Delsarte–Yudin bounds for 51 particles on the sphere S³ with the inverse-cube repulsion 1/r³

N = 51 classical particles lie on the unit sphere in ℝ⁴, and r is the chord between two. The energy E sums 1/r³ over all 1275 pairs, and E₀ is its minimum.

Bounds are rounded outwards (lower ones down, upper ones up). Gaps come from the printed bounds, and shares of the gap are rounded so that they add up.

With t = x·y = 1 − r²/2, a pair has f(t) = 1/(2 − 2t)^(3/2). The zonal polynomials of S³ are P₁ = t, P₂ = (4t² − 1)/3, P₃ = 2t³ − t, P₄ = (16t⁴ − 12t² + 1)/5, P₅ = (16t⁵ − 16t³ + 3t)/3, P₆ = (64t⁶ − 80t⁴ + 24t² − 1)/7, … By the addition theorem, each structure factor S_k = 1 + (2/51) Σ_pairs P_k(t) is a sum of squares. For h = Σ c_k P_k,
E = 1300.5 c₀ − 25.5 h(1) + Σ_pairs (f − h) + 25.5 Σ_(k≥1) c_k S_k,
so E₀ ≥ 1300.5 c₀ − 25.5 h(1) if h ≤ f and c₁, c₂, … ≥ 0.

Where should h touch f? The uniform moments are ⟨t^j⟩ = 0, 1/4, 0, 1/8, 0, 5/64, 0, 7/128, … If S₁ to S_m vanished, a particle's 50 partners would have Σ t^j = 51⟨t^j⟩ − 1 = −1, 47/4, −1, 43/8, −1, 191/64, −1, 229/128, … up to j = m. Rule m, the Gauss or Radau quadrature for these sums, puts w partners at each root t of a polynomial. As f's derivatives are nonnegative, its Hermite interpolant there is an h ≤ f. Each has c_k ≥ 0, and proves E₀ ≥ 25.5 Σ w f. The last column is the rule's own 1 + Σ w P_(m+1)(t), which no real configuration can make negative. All entries are calculated from the unrounded t and w.
m | polynomial | t (w) | f(t) | lower bound | S_(m+1)
1 | 50t + 1 | −0.020 (50) | 0.3432 | 437 | −16
2 | (t + 1)(196t − 43) | −1 (9.82), 0.219 (40.18) | 0.1250, 0.5126 | 556 | −17
3 | 184t² + 12t − 43 | −0.517 (24.35), 0.452 (25.65) | 0.1892, 0.8713 | 687 | −8.2
4 | (t + 1)(258t² − 62t − 43) | −1 (3.41), −0.305 (27.05), 0.546 (19.55) | 0.1250, 0.2370, 1.155 | 749.8 | −8.2
5 | 74t³ + 12t² − 33t − 2 | −0.725 (11.64), −0.060 (24.1), 0.623 (14.26) | 0.1560, 0.3241, 1.528 | 801.1 | −4.1
6 | (t + 1)(496t³ − 66t² − 186t + 11) | −1 (1.47), −0.580 (14.99), 0.058 (21.47), 0.654 (12.08) | 0.1250, 0.1781, 0.3870, 1.740 | 820.3 | −2.8
7 | 336t⁴ + 160t³ − 192t² − 60t + 11 | −0.848 (5.12), −0.431 (15.15), 0.134 (18.72), 0.669 (11.01) | 0.1407, 0.2066, 0.4388, 1.853 | 827.67 | 1.1
At m = 8 the rule needs w = −41 at t = −1. Rule 7 has S₉ = 6.4, S₁₀ = 0.71, S₁₁ = −2.8, S₁₂ = 1.4, S₁₃ = 0.88.

For an explicit h of degree 5, round the nodes to −0.7, −0.7, −0.1, −0.1, 0.6, 0.6 (doubled where h is tangent). Calculated unrounded and shown to 4 decimals, f's divided differences are
order 0: 0.1595, 0.1595, 0.3065, 0.3065, 1.3975, 1.3975
order 1: 0.1407, 0.2449, 0.4179, 1.5587, 5.2408
order 2: 0.1736, 0.2883, 1.6297, 5.2601
order 3: 0.1911, 1.0319, 5.1863
order 4: 0.6467, 3.1957
order 5: 1.9608
h = 0.1595 + 0.1407(t + 0.7) + 0.1736(t + 0.7)² + 0.1911(t + 0.7)²(t + 0.1) + 0.6467(t + 0.7)²(t + 0.1)² + 1.9608(t + 0.7)²(t + 0.1)²(t − 0.6)
= 0.3499 + 0.4545t + 0.2667t² + 0.8729t³ + 2.6075t⁴ + 1.9608t⁵
= 0.7425 + 1.5037 P₁ + 1.6668 P₂ + 1.4169 P₃ + 0.8148 P₄ + 0.3676 P₅.
Here f − h = (t + 0.7)²(t + 0.1)²(t − 0.6)² f⁽⁶⁾(ξ)/720 ≥ 0, h(1) = 6.5123 and E₀ ≥ 799.

Rule 7 violates S₁₁ ≥ 0. Linear programs go further, with h ≤ f proved in interval arithmetic.
degree | k > 7 held at S_k ≈ 0 | nearest shells t (w) with w ≥ 0.01, uncertified | lower bound | next S_k ≤ −0.002 (k ≤ 24) | seconds
11 | 11 | −0.235 (8.73), 0.167 (16.45), 0.672 (10.75) | 828.82 | S₁₂ = −0.99 | 0.05
12 | 11, 12 | −0.154 (7.66), 0.178 (15.36), 0.672 (10.71) | 828.90 | S₁₃ = −1.0 | 0.07
13 | 11, 12, 13 | −8×10⁻⁵ (9.34), 0.22 (10.95), 0.673 (10.56) | 829.35 | S₂₁ = −0.15 | 0.05
21 | 11, 12, 13, 21 | 0.011 (9.54), 0.223 (10.52), 0.673 (10.56) | 829.36 | – | 0.07

The best of 1000 numerical descents has, numerically, 51 inequivalent sites, with t from −0.966 to 0.745. Its verified energy gives 829.36 ≤ E₀ ≤ 834.78. Relative to the upper bound, the gap is 48% at degree 1, 33% at 2, 18% at 3, 10% at 4, 4.0% at 5, 1.7% at 6, 0.85% at 7, 0.71% at 11, 0.70% at 12, 0.65% at 13 and 0.65% at 21.

Of the remaining gap of 5.42, Σ (f − h) supplies 52.7% (all shares are uncertified, and from unrounded values). Here the trial's pairs are assigned to the relaxed optimum's nearest shell in t:
r | partners, relaxed | partners, trial | share of gap
0.808 | 10.6 | 10.78 | 41.0%
1.247 | 10.5 | 9.69 | 3.3%
1.407 | 9.54 | 10.24 | 0.2%
1.639 | 3.44 | 3.73 | under 0.1%
1.669 | 5.19 | 4.71 | under 0.1%
1.778 | 7.04 | 7.06 | 0.4%
1.938 | 3.71 | 3.8 | 7.8%
The S_k supply 47.3%, with 14.2% from those that the next table leaves out. Forbidding P_k at degree 21 adds the last column to the relative gap. A 0 means zero within the solvers' tolerance.
k | c_k | relaxed S_k | trial S_k | share of gap | loss
1 | 1.82 | 0 | 4.9×10⁻⁶ | under 0.1% | 72%
2 | 2.25 | 0 | 0.00026 | 0.3% | 42%
5 | 1.07 | 0 | 0.0035 | 1.8% | 8.3%
6 | 0.514 | 0 | 0.026 | 6.3% | 3.0%
7 | 0.185 | 0 | 0.21 | 18.0% | 0.80%
8 | 0 | 1.9 | 2.4 | 0% | 0
9 | 0 | 4.6 | 3.3 | 0% | 0
10 | 0 | 0.46 | 0.66 | 0% | 0
11 | 0.0442 | 0 | 0.32 | 6.7% | 0.15%

No slack term can exceed the gap, so a ground state has every r ≥ 0.44 (by interval bounds on the last f − h; the trial's least is 0.715) and S₁ ≤ 5.42/(25.5c₁) ≤ 0.12, or |Σx| ≤ 2.5.